A moment hierarchy for Fe₁₂Mn₄ as a truncated tetrahedron with capped hexagons

Sites 1, 2, 3, 4, 6, 7, 8, 9, 11, 12, 14, 16 are Fe³⁺ (s = 5/2); sites 5, 10, 13, 15 are Mn²⁺ (s = 5/2). H = Σ J Sᵢ·Sⱼ over 42 bonds (model values, cm⁻¹):
J = 60 on 1–2, 1–3, 1–6, 2–3, 2–12, 3–4, 4–8, 4–9, 6–7, 6–14, 7–8, 7–14, 8–9, 9–11, 11–12, 11–16, 12–16, 14–16
J = 4 on the path 12–13–…–16, 1–5, 1–13, 2–10, 2–13, 3–5, 3–10, 4–5, 4–10, 5–6, 5–7, 5–8, 6–13, 7–15, 8–15, 9–10, 9–15, 10–11, 10–12, 11–15, 13–16
It has 2.8×10¹² states and 24 site symmetries. Enclose its ground-state energy E₀.

Bounds are rounded outwards (lower ones down, upper ones up). Gaps and percentages come from the printed bounds.

Luttinger–Tisza. As a matrix, J + diag(μ) ⪰ 0 for μ = 120.1 on {1,2,3,4,6,7,8,9,11,12,14,16} and 0.7 on {5,10,13,15}. Then H + ½Σ μSᵢ² is a sum of squares, and E₀ ≥ −½Σ μ s(s+1) = −½(12×120.1×8.75 + 4×0.7×8.75) ≥ −6317.5. With s² instead, unentangled states have ⟨H⟩ ≥ −4512.5.

Or split H into solvable pieces and their symmetry images, and add up the minima. S(A) sums the spins on the sites A:
  30 S(1,2,3)² ≥ 30×(1/2)×(3/2) = 22.5; likewise S(4,8,9)², S(6,7,14)² and S(11,12,16)²
  2 S(1,5,6)² ≥ 2×(1/2)×(3/2) = 1.5 [12 images]
  52 S₁·S₆ ≥ −52×(5/2)×(5/2 + 1) = −455; likewise S₂·S₁₂, S₃·S₄, S₇·S₈, S₉·S₁₁ and S₁₄·S₁₆
Pairs in several pieces get their full J: 52 + 2×4 = 60 on 1–6 (and pairs equivalent by symmetry). Subtract the squares' s(s+1) terms, 432×8.75 = 3780. So E₀ ≥ 4×22.5 + 12×1.5 − 6×455 − 3780 = −6402. Luttinger–Tisza's optimum would make 30 S(1,2,3)² ≈ 2, below its minimum.

Matrix-product states of spin 0 keeping 10, 30, 100 and 300 multiplets (82 s) certify E₀ ≤ −4914.8, −5102.6, −5189.6 and −5228.8. From below, minimize ⟨H⟩ over moments that obey ⟨O†O⟩ ≥ 0 for O in a growing span of operators, and two commutator conditions that any ground state meets. Quadratics are Sᵢ·Sⱼ, Sᵢ×Sⱼ and the symmetric traceless tensors SᵢᵃSⱼᵇ (also with i = j). Gaps are relative to the best trial energy, −5228.8:
  the identity and the 16 spins, which is Luttinger–Tisza with the best μ (9 moments, <0.1 s): E₀ ≥ −6311.3, gap 21%
  + quadratics on the 42 bonds (149 moments, 0.2 s): E₀ ≥ −5452.3, gap 4.3%
  + quadratics on 96 pairs within distance 2 (350 moments, 0.6 s): E₀ ≥ −5412.0, gap 3.5%
  + quadratics on all 120 pairs (357 moments, 0.8 s): E₀ ≥ −5410.8, gap 3.5%
  + ⟨[H, Sᵢ·Sⱼ×Sₖ]⟩ = 0 (357 moments, 0.7 s): E₀ ≥ −5410.0, gap 3.5%
  + ⟨[O†, [H, O]]⟩ ≥ 0 (357 moments, 2 s): E₀ ≥ −5380.9, gap 2.9%
  + Sᵢ(Sⱼ·Sₖ) and Sᵢ·Sⱼ×Sₖ on connected sites (4109 moments, 48 s): E₀ ≥ −5319.3, gap 1.7%
So −332.46 ≤ E₀/16 ≤ −326.80. Entanglement gains at least −4512.5 + 5228.8 = 716.3 cm⁻¹, and the enclosure's width, 90.5, is 13% of that.

The quadratics gain 900.5 in reaching −5410.8. That bound falls to −5469.1 (6% of the gain lost) without Sᵢ·Sⱼ, falls to −6151.9 (82% of the gain lost) without Sᵢ×Sⱼ and barely changes without the tensors.

Uncertified mean ⟨Sᵢ·Sⱼ⟩ in the last relaxation (trial state in brackets), for 108 of the 120 pairs:
  distance 1: −3.66 (−3.63) on 12 pairs like 1–2, −0.14 (−0.13) on 24 pairs like 1–5, −7.41 (−7.24) on 6 pairs like 1–6
  distance 2: 3.00 (2.88) on 24 pairs like 1–4, −2.97 (−2.80) on 12 pairs like 1–8, 0.19 (0.25) on 12 pairs like 1–10, −0.79 (−2.83) on 6 pairs like 5–10
  distance 3: −0.02 (−0.04) on 12 pairs like 1–9
The pieces' gap of 22% arises as the trial state's unrounded correlations give 30 S(1,2,3)² ≈ 135 against 22.5, 2 S(1,5,6)² ≈ 23 against 1.5 and 52 S₁·S₆ ≈ −376 against −455.

With ⟨H⟩ at most the trial energy, quadratics and commutators certify that in any ground state ⟨Sᵢ·Sⱼ⟩, averaged over the 24 pairs like 1–5, is in [−1.02, 0.01], which leaves its sign open. Likewise S(S+1) ≤ 122.6, so the total spin is at most 10.